Three-spin clusters in a Heisenberg magnet on an infinite sawtooth chain

Site i has spin sᵢ and spin vector Sᵢ (ħ = 1). H is the sum of h over all shifts of the site numbers by multiples of 2. Enclose the ground-state energy per cell, e₀, for
  (a) h = 3S₁·S₂ + 2S₁·S₃ + 2S₂·S₃, with all spins 1/2
  (b) h = 3S₁·S₂ + S₁·S₃ + 4S₂·S₃, with all spins 1/2
  (c) h = 4S₁·S₂ + S₁·S₃ + 4S₂·S₃, with all spins 1/2
  (d) h = 2S₁·S₂ + 3S₁·S₃ + 3S₂·S₃, with all spins 1/2

Bounds are rounded outwards (lower ones down, upper ones up). Percentages come from the rounded numbers as printed.

(a) Giving each term its own lowest eigenvalue, e₀ ≥ −21/4. On the doublets of three spins ½, the swaps 2Sᵢ·Sⱼ + ½ act as reflections in mirrors 60° apart. So a cluster with couplings u, v, w has the levels −(u + v + w)/4 ± R/2, with R² = u² + v² + w² − uv − uw − vw, and a quartet at (u + v + w)/4. Translates of a term count as the same term. Split h into these parts:
  S₁·S₂ ≥ −3/4
  2S₁·S₂ + 2S₁·S₃ + 2S₂·S₃ has R² = 4 + 4 + 4 − 4 − 4 − 4 = 0, minimum −3/2
The shared terms add up: 1 + 2 = 3 for S₁·S₂. So e₀ ≥ −9/4 = −2.25.

For an upper bound, take the state, repeated every two sites, with
  the singlet S₁·S₂ = −3/4
A bond between separate factors of the state gives ⟨Sᵢᶻ⟩⟨Sⱼᶻ⟩. This gives ⟨h⟩ = 3·(−3/4) = −9/4 = −2.25. The bounds meet, so e₀ = −9/4 = −2.25.

(b) Term by term, e₀ ≥ −6. Split h into these parts:
  3S₁·S₂ + S₁·S₃ + 4S₂·S₃ has R² = 9 + 1 + 16 − 3 − 12 − 4 = 7, minimum −2 − √7/2
So e₀ ≥ −2 − √7/2 ≥ −3.3229.

For an upper bound, take the state, repeated every two sites, with
  the singlet S₂·S₃ = −3/4
This gives ⟨h⟩ = 4·(−3/4) = −3.

Hence −3.3229 ≤ e₀ ≤ −3, a gap of 11% of the trial energy's depth below the spectrum's mean (at 0). A ring of 12 sites gives −3.135 (uncertified).

(c) Term by term, e₀ ≥ −27/4. Split h into these parts:
  4S₁·S₂ + S₁·S₃ + 4S₂·S₃ has R² = 16 + 1 + 16 − 4 − 16 − 4 = 9, minimum −15/4
So e₀ ≥ −15/4 = −3.75.

For an upper bound, take the state, repeated every two sites, with
  the singlet S₂·S₃ = −3/4
This gives ⟨h⟩ = 4·(−3/4) = −3.

Hence −3.75 ≤ e₀ ≤ −3, a gap of 25% of the trial energy's depth below the spectrum's mean (at 0). A ring of 12 sites gives −3.409.

(d) Term by term, e₀ ≥ −6. Split h into these parts:
  2S₁·S₂ + 3S₁·S₃ + 3S₂·S₃ has R² = 4 + 9 + 9 − 6 − 6 − 9 = 1, minimum −5/2
So e₀ ≥ −5/2 = −2.5.

For an upper bound, take the state, repeated every two sites, with
  the singlet S₂·S₃ = −3/4
This gives ⟨h⟩ = 3·(−3/4) = −9/4 = −2.25.

Hence −2.5 ≤ e₀ ≤ −2.25, a gap of 11% of the trial energy's depth below the spectrum's mean (at 0). A ring of 12 sites gives −2.306.